A ground-state bootstrap for a spin-½ chain with XIZ, XZX and ZX terms

Each site n ∈ ℤ has a spin ½, with Pauli matrices Xₙ, Yₙ, Zₙ, and

H = Σₙ [XₙZₙ₊₂ + XₙZₙ₊₁Xₙ₊₂ + 0.5 ZₙXₙ₊₁].

Without a trial state, bound ⟨XₙZₙ₊₂⟩ and the energy per site, e, in every translation-invariant ground state.

Bounds are rounded outwards (lower ones down, upper ones up). Widths and percentages come from the printed bounds.

A ground state is stationary and no local operator A can lower its energy, so ⟨[H, A]⟩ = 0 and ⟨A†[H, A]⟩ ≥ 0. Here

[H, Xₙ] = 2i(0.5YₙXₙ₊₁ + Xₙ₋₂Yₙ + Xₙ₋₁YₙXₙ₊₁),
[H, Yₙ] = 2i(0.5Zₙ₋₁Zₙ − 0.5XₙXₙ₊₁ − Xₙ₋₂Xₙ + ZₙZₙ₊₂ + Xₙ₋₂Zₙ₋₁Zₙ − Xₙ₋₁XₙXₙ₊₁ + ZₙZₙ₊₁Xₙ₊₂),
[H, Zₙ] = 2i(−0.5Zₙ₋₁Yₙ − YₙZₙ₊₂ − Xₙ₋₂Zₙ₋₁Yₙ − YₙZₙ₊₁Xₙ₊₂).

A semidefinite program over locally translation-invariant density matrices on four spins gives only ⟨XₙZₙ₊₂⟩ ≥ −1. Each line adds one equation, or the real part of one inequality, rescaled and with its strings translated to the origin. It was picked for its gain and brevity, from up to 12 violated ones tried at that step. Its value at the previous optimum and the program's new bound follow. Any last steps that gained almost nothing are left out.
- A = Z₁Y₂: ⟨Z₁ + 2X₁Z₃ − 2X₁Z₂X₃ − 2Y₁Y₂Z₃ − Z₁X₂X₃ − Z₁Y₂Y₃ + 2Z₁Z₂Z₄ − 2X₁Z₂Y₃Y₄ + 2Z₁Z₂Z₃X₄⟩ = 0 (was −2.00), and now ⟨XₙZₙ₊₂⟩ ≥ −0.938.

Starting afresh from ⟨XₙZₙ₊₂⟩ ≤ 1:
- A = Y₁Y₂: ⟨Z₁X₂ + 4X₁Z₃ + 2X₁Z₂X₃⟩ ≤ 0 (was 4.00), and now ⟨XₙZₙ₊₂⟩ ≤ 0.451.
- A = 3X₁Z₂ − iY₁X₂: ⟨3Z₁ + 3Z₁X₂ + 48X₁Z₃ + 16X₁Z₂X₃ − 6Y₁Y₂Z₃ − 3Z₁X₂X₃ − 3Z₁Y₂Y₃ − 6Z₁Z₂Z₄ − 6X₁Z₂Y₃Y₄ − 6Z₁Z₂Z₃X₄⟩ ≤ 0 (was 10.92), and now ⟨XₙZₙ₊₂⟩ ≤ 0.391.
- A = Z₁Y₂: ⟨Z₁ + 2X₁Z₃ − 2X₁Z₂X₃ − 2Y₁Y₂Z₃ − Z₁X₂X₃ − Z₁Y₂Y₃ + 2Z₁Z₂Z₄ − 2X₁Z₂Y₃Y₄ + 2Z₁Z₂Z₃X₄⟩ = 0 (was 3.70), and now ⟨XₙZₙ₊₂⟩ ≤ 0.325.
- A = X₁Y₂ + 3iX₁Z₂: ⟨12Z₁ + 11Z₁X₂ − 42X₁Z₃ − 22X₁Z₂X₃ + 12X₁Z₃X₄⟩ ≥ 0 (was −7.15), and now ⟨XₙZₙ₊₂⟩ ≤ 0.307.

Starting afresh from e ≤ 1.380:
- A = Y₂ − 3iZ₁Z₂: ⟨6X₁ + 10Z₁X₂ + 20X₁Z₃ + 6Z₁Z₄ + 39X₁Z₂X₃ + 6Y₁Y₂X₃ + 6Z₁Z₃X₄⟩ ≤ −3 (was 47.93), and now e ≤ 0.490.
- A = 3Y₁X₂ + iZ₁X₂: ⟨18Z₁ + 12X₁Z₂ − 29Z₁X₂ − 58X₁Z₃ + 12X₁X₂Z₃ − 32X₁Z₂X₃⟩ ≥ 0 (was −44.28), and now e ≤ 0.199.
- A = 3X₁Y₂ + Y₁Z₂: ⟨5Z₁X₂ + 30X₁Z₃ − 6X₁X₄ − 6Z₁Z₄ + 21X₁Z₂X₃ − 6Y₁Y₂X₃ − 6Z₁Z₃X₄⟩ ≤ 0 (was 15.98), and now e ≤ 0.115.

The state may be averaged over complex conjugation and over the Pauli strings that commute with H, which settles many equations. With the remaining ones that fit the window (for single strings A within it), and the inequalities of all A on k adjacent spins, the bounds are as follows. Widths are those of e, relative to the estimate |e| ≈ 1.31737 from the trial state below.

spins | k | equations | ⟨XₙZₙ₊₂⟩ | e | width / |e| | time
3 | 1 | 1 | −1 to 0.731 | −1.595 to 0.001 | 121% | 0.07 s
4 | 2 | 5 | −0.938 to 0.230 | −1.379 to −0.145 | 94% | 0.1 s
5 | 3 | 22 | −0.660 to −0.183 | −1.3430 to −0.651 | 53% | 2 s
6 | 3 | 92 | −0.639 to −0.224 | −1.343 to −0.669 | 51% | 30 s

A matrix-product state of bond dimension 32 has ⟨XₙZₙ₊₂⟩ = −0.3686 and proves e ≤ −1.31737. On five spins:

conditions | ⟨XₙZₙ₊₂⟩
equations only | −0.671 to 0.671
equations, k = 1 | −0.671 to 0.471
equations, k = 2 | −0.671 to 0.195
equations, k = 3 | −0.660 to −0.183
e ≤ −1.31737 only | −0.512 to −0.283
equations, k = 3, e ≤ −1.31737 | −0.440 to −0.350

The interval from commutators, of width 0.477, is 2.1 times wider than the one from the trial energy, of width 0.229. On five spins positivity alone gives e ≥ −1.3431, and commutators raise that to −1.3430, closing about 0.4% of its gap to −1.31737. Without a trial state, the best bounds are −0.639 ≤ ⟨XₙZₙ₊₂⟩ ≤ −0.224 and −1.343 ≤ e ≤ −0.669. They come from the first table's row for six spins. The programs' certificates are not printed.